Three-photon Rabi model with a Kerr term: bounds on ⟨a†a⟩

A doublet (σz = ±1, σ₊ = σ₋† = |↑⟩⟨↓|) couples to an untruncated oscillator a. In units of a's quantum,
H = a†a + 0.1σz + 0.02a†²a² + 0.02(a³ + a†³)(σ₊ + σ₋).
Enclose ⟨a†a⟩ in the lowest of the states that H connects to |0,↓⟩ (no quanta).

Bounds are rounded outwards (lower ones down, upper ones up), and pivots are rounded down. Widths come from the printed numbers.

a³σ₊ annihilates |0,↓⟩, and a†³σ₊ and a†³σ₋ alternately generate |0,↓⟩, |3,↑⟩, |6,↓⟩, |9,↑⟩, |12,↓⟩, …. In this chain d(n) = ⟨n|H|n⟩ and β(n) = ⟨n−1|H|n⟩², counting sites from 0.
|6j,↓⟩: d(2j) = 6j − 0.1 + 0.02(6j)(6j−1) = 0.72j² + 5.88j − 0.1, β(2j) = 0.0004(6j)(6j−1)(6j−2).
|6j+3,↑⟩: d(2j+1) = (6j+3) + 0.1 + 0.02(6j+3)(6j+2) = 0.72j² + 6.6j + 3.22, β(2j+1) = 0.0004(6j+3)(6j+2)(6j+1).
Thus d = −0.1, 3.22, 6.5, 10.54, 14.54, 19.3, 24.02, 29.5, … and β = 0, 0.0024, 0.048, 0.2016, 0.528, 1.092, 1.9584, 3.192, ….

The lowest state is a trial state for H + εa†a, whose lowest level therefore obeys E(ε) ≤ E(0) + ε⟨a†a⟩. So E(0) is needed from above, and E(±ε) from below. The state ψ = (50, −1) has Σψ² = 2501 and Σdψ² = −250 + 3.22 = −246.78, and the links subtract 2(50√0.0024) ≥ 4.89, so ⟨H⟩ ≤ (−246.78 − 4.89)/2501 ≤ −0.1006. Its own value of a†a, (3)/2501 ≈ 0.00120, is no bound.

For ε = 0.05, d(2j) = 0.72j² + 6.18j − 0.1 and d(2j+1) = 0.72j² + 6.9j + 3.37. For any weight q > 0, a link can lower the energy by at most qψ(n)² + (β/q)ψ(n−1)², by a completed square. So H ≥ diag R, with R(n) = d(n) − q(n) − β(n+1)/q(n+1) and q(0) = 0. The weights q(2j) = 0.02(6j)(6j−1) and q(2j+1) = 0.02(6j+3)(6j+2) give
R(2j) = 0.72j² + 6.18j − 0.1 − 0.02(6j)(6j−1) − 0.02(6j+1) = 6.18j − 0.12,
R(2j+1) = 0.72j² + 6.9j + 3.37 − 0.02(6j+3)(6j+2) − 0.02(6j+4) = 6.18j + 3.17.
Beyond site 3, R(n) ≥ R(4) = 12.24 ≥ x = −0.1008, so there the pivots of H − x, eliminated inwards by p(n) = d(n) − x − β(n+1)/p(n+1), are at least q(n). From q(4) = 2.64, rounding down:
p(3): 11.0908 − 0.528/2.64 → 10.8908
p(2): 6.9008 − 0.2016/10.8908 → 6.8822
p(1): 3.4708 − 0.048/6.8822 → 3.4638
p(0): 0.0008 − 0.0024/3.4638 → 0.0001
All are positive, so E(0.05) ≥ −0.1008.

For ε = −0.05, d(2j) = 0.72j² + 5.58j − 0.1 and d(2j+1) = 0.72j² + 6.3j + 3.07. The same q gives R(2j) = 5.58j − 0.12 and R(2j+1) = 5.58j + 2.87. Beyond site 3, R(n) ≥ R(4) = 11.04 ≥ x = −0.1009, and from q(4) = 2.64:
p(3): 10.1909 − 0.528/2.64 → 9.9909
p(2): 6.3009 − 0.2016/9.9909 → 6.2807
p(1): 3.1709 − 0.048/6.2807 → 3.1632
p(0): 0.0009 − 0.0024/3.1632 → 0.0001
So E(−0.05) ≥ −0.1009.

Hence ⟨a†a⟩ ≥ (−0.1008 + 0.1006)/0.05 = −0.004 (which is trivial) and ⟨a†a⟩ ≤ (−0.1006 + 0.1009)/0.05 = 0.006. With more digits in the energies, and ⟨a†a⟩ ≈ 6.57e-4 as the scale:
last site kept | ε | lower | upper | width/⟨a†a⟩
1 | ±0.1 | 0.00044 | 0.00094 | 0.76
1 | ±0.01 | −0.0012 | 0.0025 | 5.6
1 | ±0.001 | −0.018 | 0.019 | 56
3 | ±0.1 | 0.00060 | 0.00073 | 0.20
3 | ±0.01 | 0.000651 | 0.000664 | 0.020
3 | ±0.001 | 0.0006564 | 0.0006579 | 0.0023
5 | ±0.1 | 0.00060 | 0.00073 | 0.20
5 | ±0.01 | 0.000651 | 0.000664 | 0.020
5 | ±0.001 | 0.0006564 | 0.0006578 | 0.0021

The curvature −E″(0) ≈ 0.0012 adds about 0.0012|ε| to the width at small ε, while errors in the energies are divided by |ε|. From the row with last site 5 and ε = ±0.001, 0.0006564 ≤ ⟨a†a⟩ ≤ 0.0006578.